A one-dimensional cluster A₂B₂C with contact forces

The real line holds two bosons A of mass 2, two bosons B of mass 2 and one particle C of mass 3. H = Σpᵢ²/2mᵢ + Σgᵢⱼδ(xᵢ − xⱼ) over ten pairs (ħ = 1), where g(AA) = −1, g(AB) = −2, g(AC) = 0, g(BB) = −2 and g(BC) = −1. Is A₂B₂C stable, and where is the bottom E of its spectrum?

Decimal bounds, including those on the margin of stability, are rounded outwards (lower ones down, upper ones up). Percentages come from the printed bounds.

A pair of reduced mass μ has the cusp exp(−κ|x|), with κ = −μg: κ(AA) = 1 × 1 = 1, κ(AB) = 2 × 1 = 2, κ(AC) = 0 × 6/5 = 0, κ(BB) = 2 × 1 = 2 and κ(BC) = 1 × 6/5 = 6/5. So A₂ is bound at −½ × 1 × 1 = −1/2, AB is bound at −½ × 2 × 2 = −2, B₂ is bound at −½ × 2 × 2 = −2 and BC is bound at −½ × 6/5 × 1 = −3/5.

Hall–Post: the internal kinetic energy is the sum of the pairs' relative ones with weights (mᵢ + mⱼ)/11, and each weight divides that pair's energy. That gives E ≥ −(1/2)/(4/11) − 4 × 2/(4/11) − 2/(4/11) − 2 × (3/5)/(5/11) = −6303/200 = −31.5150.

Barta: E is at least the least Hψ/ψ of any positive ψ. The product ψ of the ten cusps cancels every δ, and decays in each gap at the rate a = Σκ of the pairs spanning it. With vᵢ = −∂ᵢ ln ψ/mᵢ, the 16 orderings up to reflection have
ordering | a | v | Hψ/ψ = −Σ½mv² | probability, rounded to sum to 1
AABBC | 5, 8, 36/5, 12/5 | −5/2, −3/2, 2/5, 12/5, 4/5 | −769/50 | 0.1332
AABCB | 5, 8, 36/5, 36/5 | −5/2, −3/2, 2/5, 0, 18/5 | −1081/50 | 0.0444
AACBB | 5, 8, 52/5, 36/5 | −5/2, −3/2, −4/5, 8/5, 18/5 | −1249/50 | 0.0307
ABABC | 5, 41/5, 36/5, 12/5 | −5/2, −8/5, 1/2, 12/5, 4/5 | −789/50 | 0.1300
ABACB | 5, 41/5, 36/5, 36/5 | −5/2, −8/5, 1/2, 0, 18/5 | −1101/50 | 0.0433
ABBAC | 5, 41/5, 37/5, 12/5 | −5/2, −8/5, 2/5, 5/2, 4/5 | −809/50 | 0.1264
ABBCA | 5, 41/5, 37/5, 5 | −5/2, −8/5, 2/5, 4/5, 5/2 | −809/50 | 0.0607
ABCAB | 5, 41/5, 41/5, 36/5 | −5/2, −8/5, 0, 1/2, 18/5 | −1101/50 | 0.0380
ABCBA | 5, 41/5, 41/5, 5 | −5/2, −8/5, 0, 8/5, 5/2 | −881/50 | 0.0274
ACABB | 5, 37/5, 52/5, 36/5 | −5/2, −4/5, −3/2, 8/5, 18/5 | −1249/50 | 0.0332
ACBAB | 5, 37/5, 41/5, 36/5 | −5/2, −4/5, −2/5, 1/2, 18/5 | −1029/50 | 0.0422
BAABC | 36/5, 41/5, 36/5, 12/5 | −18/5, −1/2, 1/2, 12/5, 4/5 | −1009/50 | 0.0902
BAACB | 36/5, 41/5, 36/5, 36/5 | −18/5, −1/2, 1/2, 0, 18/5 | −1321/50 | 0.0301
BABAC | 36/5, 41/5, 37/5, 12/5 | −18/5, −1/2, 2/5, 5/2, 4/5 | −1029/50 | 0.0878
BACAB | 36/5, 41/5, 41/5, 36/5 | −18/5, −1/2, 0, 1/2, 18/5 | −1321/50 | 0.0132
BBAAC | 36/5, 52/5, 37/5, 12/5 | −18/5, −8/5, 3/2, 5/2, 4/5 | −1249/50 | 0.0692
The least value, in BAACB and BACAB, proves E ≥ −1321/50 = −26.4200. The probabilities go as 1/Πa, halved for ABCBA and BACAB with no separate mirror image, and averaging with their unrounded values gives E ≤ −19.3253.

The v need not be a gradient. Squaring ∂ᵢ + mᵢvᵢ proves E ≥ −max Σ½mv² whenever the separation speeds of two neighbours, before and after their exchange, add up to at least −2g: 2 for AA, 4 for AB, 0 for AC, 4 for BB and 2 for BC. The optimum rounds to this, with v reversed and negated in mirror images.
ordering | v | Σ½mv²
AABBC | −2.85, −1.85, 0.3, 2.3, 1.4 | 19.865
AABCB | −2.56, −1.56, 0.36, 0.35, 3.25 | 19.86305
AACBB | −2.24, −1.24, −0.72, 1.29, 3.29 | 19.821
ABABC | −3.04, −1.56, 0.29, 2.31, 1.34 | 19.7888
ABACB | −2.72, −1.38, 0.7, 0.18, 3.15 | 19.7639
ABBAC | −3.09, −1.49, 0.51, 2.49, 1.04 | 19.8508
ABBCA | −3.04, −1.53, 0.47, 1.07, 2.52 | 19.87115
ABCAB | −2.69, −1.36, 0.12, 0.64, 3.22 | 19.8853
ABCBA | −2.82, −1.4, 0, 1.4, 2.82 | 19.8248
ACABB | −2.12, −0.8, −1.32, 1.31, 3.31 | 19.869
ACBAB | −2.39, −0.98, −0.46, 0.91, 3.4 | 19.7524
BAABC | −3.4, −0.88, 0.12, 2.27, 1.26 | 19.8831
BAACB | −3.16, −0.5, 0.5, 0.05, 3.06 | 19.85295
BABAC | −3.39, −0.99, 0.53, 2.38, 0.97 | 19.82885
BACAB | −3.12, −0.45, 0, 0.45, 3.12 | 19.8738
BBAAC | −3.31, −1.31, 1.17, 2.17, 0.85 | 19.83375
In ABBAC, for instance, AB has 1.6 + 2.4 = 4 with BABAC, BB has 2 × 2 = 4, BA has 1.98 + 2.02 = 4 with ABABC and AC has −1.45 + 1.45 = 0 with ABBCA. Hence E ≥ −19.8853.

For an upper bound, let the rate in a gap depend freely on the two groups that it separates: a = 5.4 for A–AB₂C, 6.8 for B–A₂BC, 3.2 for C–A₂B₂, 8.5 for A₂–B₂C, 8.5 for AB–ABC, 7.7 for AC–AB₂, 9.8 for B₂–A₂C and 7.8 for BC–A₂B.
ordering | probability, rounded to sum to 1 | v | Σ½mv² | contacts Σga
AABBC | 0.1068 | −2.7, −1.55, 0.35, 2.3, 16/15 | 16.81 | −5.4 − 17 − 15.6 − 3.2 = −41.2
AABCB | 0.0503 | −2.7, −1.55, 0.35, 1/3, 3.4 | 21.54 | −5.4 − 17 − 7.8 − 6.8 = −37
AACBB | 0.0400 | −2.7, −1.55, −13/30, 1.5, 3.4 | 23.78 | −5.4 − 9.8 − 13.6 = −28.8
ABABC | 0.1068 | −2.7, −1.55, 0.35, 2.3, 16/15 | 16.81 | −10.8 − 17 − 15.6 − 3.2 = −46.6
ABACB | 0.0503 | −2.7, −1.55, 0.35, 1/3, 3.4 | 21.54 | −10.8 − 17 − 6.8 = −34.6
ABBAC | 0.1082 | −2.7, −1.55, 0.4, 2.25, 16/15 | 16.62 | −10.8 − 17 − 15.4 = −43.2
ABBCA | 0.0641 | −2.7, −1.55, 0.4, 23/30, 2.7 | 18.02 | −10.8 − 17 − 7.7 = −35.5
ABCAB | 0.0461 | −2.7, −1.55, 0, 0.85, 3.4 | 21.98 | −10.8 − 8.5 − 13.6 = −32.9
ABCBA | 0.0290 | −2.7, −1.55, 0, 1.55, 2.7 | 19.39 | −10.8 − 8.5 − 8.5 − 10.8 = −38.6
ACABB | 0.0441 | −2.7, −23/30, −1.05, 1.5, 3.4 | 23.08 | −19.6 − 13.6 = −33.2
ACBAB | 0.0509 | −2.7, −23/30, −0.4, 0.85, 3.4 | 20.61 | −7.7 − 17 − 13.6 = −38.3
BAABC | 0.0848 | −3.4, −0.85, 0.35, 2.3, 16/15 | 19.40 | −13.6 − 8.5 − 15.6 − 3.2 = −40.9
BAACB | 0.0399 | −3.4, −0.85, 0.35, 1/3, 3.4 | 24.13 | −13.6 − 8.5 − 6.8 = −28.9
BABAC | 0.0859 | −3.4, −0.85, 0.4, 2.25, 16/15 | 19.21 | −13.6 − 17 − 15.4 = −46
BACAB | 0.0183 | −3.4, −0.85, 0, 0.85, 3.4 | 24.57 | −13.6 − 13.6 = −27.2
BBAAC | 0.0745 | −3.4, −1.5, 1.05, 2.25, 16/15 | 21.68 | −13.6 − 19.6 − 7.7 = −40.9
The unrounded entries give E ≤ −19.6179, and sums of 3, 8 and 24 such functions, with identical particles told apart and then symmetrized, give −19.6527, −19.6844 and −19.6980 (2.1 s).

Against E ≤ −19.6980, relative gaps are 60% for Hall–Post, 34% for Barta and 0.71% for the unrounded v, whose bound is −19.8386 (30 ms). Uncertified, the optimum's multipliers (and the trial state) give probability 0.096 (0.101) to ABBAC, 0.090 (0.100) to ABABC and 0.088 (0.098) to AABBC, the trial state's three likeliest orderings, while ⟨δ⟩ is 2.63 (2.68) for AA, 3.19 (3.18) for AB, 1.80 (1.89) for AC, 3.38 (3.36) for BB and 2.37 (2.30) for BC.

The same bound on the fragments gives thresholds of at least −17.0363 for C + A₂B₂, at least −10.5042 for A + AB₂C, −8 for AC + AB₂, at least −6.6270 for B + A₂BC, at least −6.3456 for BC + A₂B, at least −4.7715 for AB + ABC, at least −4.6055 for A₂ + B₂C and at least −2.5001 for B₂ + A₂C. So A₂B₂C is stable, by at least 2.6617, or about 14% of |E|.